Testing the correlations of four spins 3/2

Let Cᵢⱼ = 4⟨Sᵢ·Sⱼ⟩, with ħ = 1. Does any state have these values?
  (a) C₁₂ = −5, C₁₃ = −5.5, C₁₄ = −7.5, C₂₃ = −5, C₂₄ = −3.7, C₃₄ = −3.5
  (b) C₁₂ = −7.6, C₁₃ = −5.4, C₁₄ = −9.1, C₂₃ = −7.6, C₂₄ = −4.4, C₃₄ = −5.6
  (c) C₁₂ = −6, C₁₃ = −0.5, C₁₄ = −9, C₂₃ = −9, C₂₄ = 0, C₃₄ = −6
  (d) C₁₂ = −9.4, C₁₃ = −4.3, C₁₄ = −1.8, C₂₃ = −2.3, C₂₄ = −2.3, C₃₄ = −10.7

(a) Each lies in a pair's range, [−15, 9]. The total spin S of a group fixes Σ Sᵢ·Sⱼ over its pairs at [S(S+1) − Σ s(s+1)]/2, and two groups with largest spins a ≥ b have a scalar product of at least −b(a + 1). So sums of C have floors, which the tables test on each group of sites.

For three sites, the sum over all pairs is at least 4·(3/4 − 3·(15/4))/2, at S = 1/2. The sum from each site in turn to the rest, such as C₁₂ + C₁₃, is at least 4·(−3/2)·4.
sites | all pairs ≥ −21 | each site with the rest ≥ −24
1 2 3 | −15.5 | −10.5, −10, −10.5
1 2 4 | −16.2 | −12.5, −8.7, −11.2
1 3 4 | −16.5 | −13, −9, −11
2 3 4 | −12.2 | −8.7, −8.5, −7.2

For four sites, the sum over all pairs is at least 4·(0 − 4·(15/4))/2, at S = 0. The sum from each site in turn to the rest, such as C₁₂ + C₁₃ + C₁₄, is at least 4·(−3/2)·(11/2). The three ways of splitting them into two pairs give sums such as C₁₃ + C₁₄ + C₂₃ + C₂₄, of at least 4·(−3)·4.
sites | all pairs ≥ −30 | each site with the rest ≥ −33 | two against two ≥ −48
1 2 3 4 | −30.2 | −18, −13.7, −14, −14.7 | −21.7, −21, −17.7

So no state has them: C₁₂ + C₁₃ + C₁₄ + C₂₃ + C₂₄ + C₃₄ = −5 − 5.5 − 7.5 − 5 − 3.7 − 3.5 = −30.2 is 0.67% beyond its floor.

(b) Each lies in a pair's range, [−15, 9].

sites | all pairs ≥ −21 | each site with the rest ≥ −24
1 2 3 | −20.6 | −13, −15.2, −13
1 2 4 | −21.1 | −16.7, −12, −13.5
1 3 4 | −20.1 | −14.5, −11, −14.7
2 3 4 | −17.6 | −12, −13.2, −10

So no state has them: C₁₂ + C₁₄ + C₂₄ = −7.6 − 9.1 − 4.4 = −21.1 is 0.48% beyond its floor.

(c) Each lies in a pair's range, [−15, 9].

sites | all pairs ≥ −21 | each site with the rest ≥ −24
1 2 3 | −15.5 | −6.5, −15, −9.5
1 2 4 | −15 | −15, −6, −9
1 3 4 | −15.5 | −9.5, −6.5, −15
2 3 4 | −15 | −9, −15, −6

For four sites, the sum over all pairs is at least 4·(0 − 4·(15/4))/2, at S = 0. The sum from each site in turn to the rest, such as C₁₂ + C₁₃ + C₁₄, is at least 4·(−3/2)·(11/2). The three ways of splitting them into two pairs give sums such as C₁₃ + C₁₄ + C₂₃ + C₂₄, of at least 4·(−3)·4.
sites | all pairs ≥ −30 | each site with the rest ≥ −33 | two against two ≥ −48
1 2 3 4 | −30.5 | −15.5, −15, −15.5, −15 | −18.5, −30, −12.5

So no state has them: C₁₂ + C₁₃ + C₁₄ + C₂₃ + C₂₄ + C₃₄ = −6 − 0.5 − 9 − 9 − 6 = −30.5 is 1.7% beyond its floor.

(d) Each lies in a pair's range, [−15, 9].

sites | all pairs ≥ −21 | each site with the rest ≥ −24
1 2 3 | −16 | −13.7, −11.7, −6.6
1 2 4 | −13.5 | −11.2, −11.7, −4.1
1 3 4 | −16.8 | −6.1, −15, −12.5
2 3 4 | −15.3 | −4.6, −13, −13

sites | all pairs ≥ −30 | each site with the rest ≥ −33 | two against two ≥ −48
1 2 3 4 | −30.8 | −15.5, −14, −17.3, −14.8 | −10.7, −24.2, −26.7

So no state has them: C₁₂ + C₁₃ + C₁₄ + C₂₃ + C₂₄ + C₃₄ = −9.4 − 4.3 − 1.8 − 2.3 − 2.3 − 10.7 = −30.8 is 2.7% beyond its floor.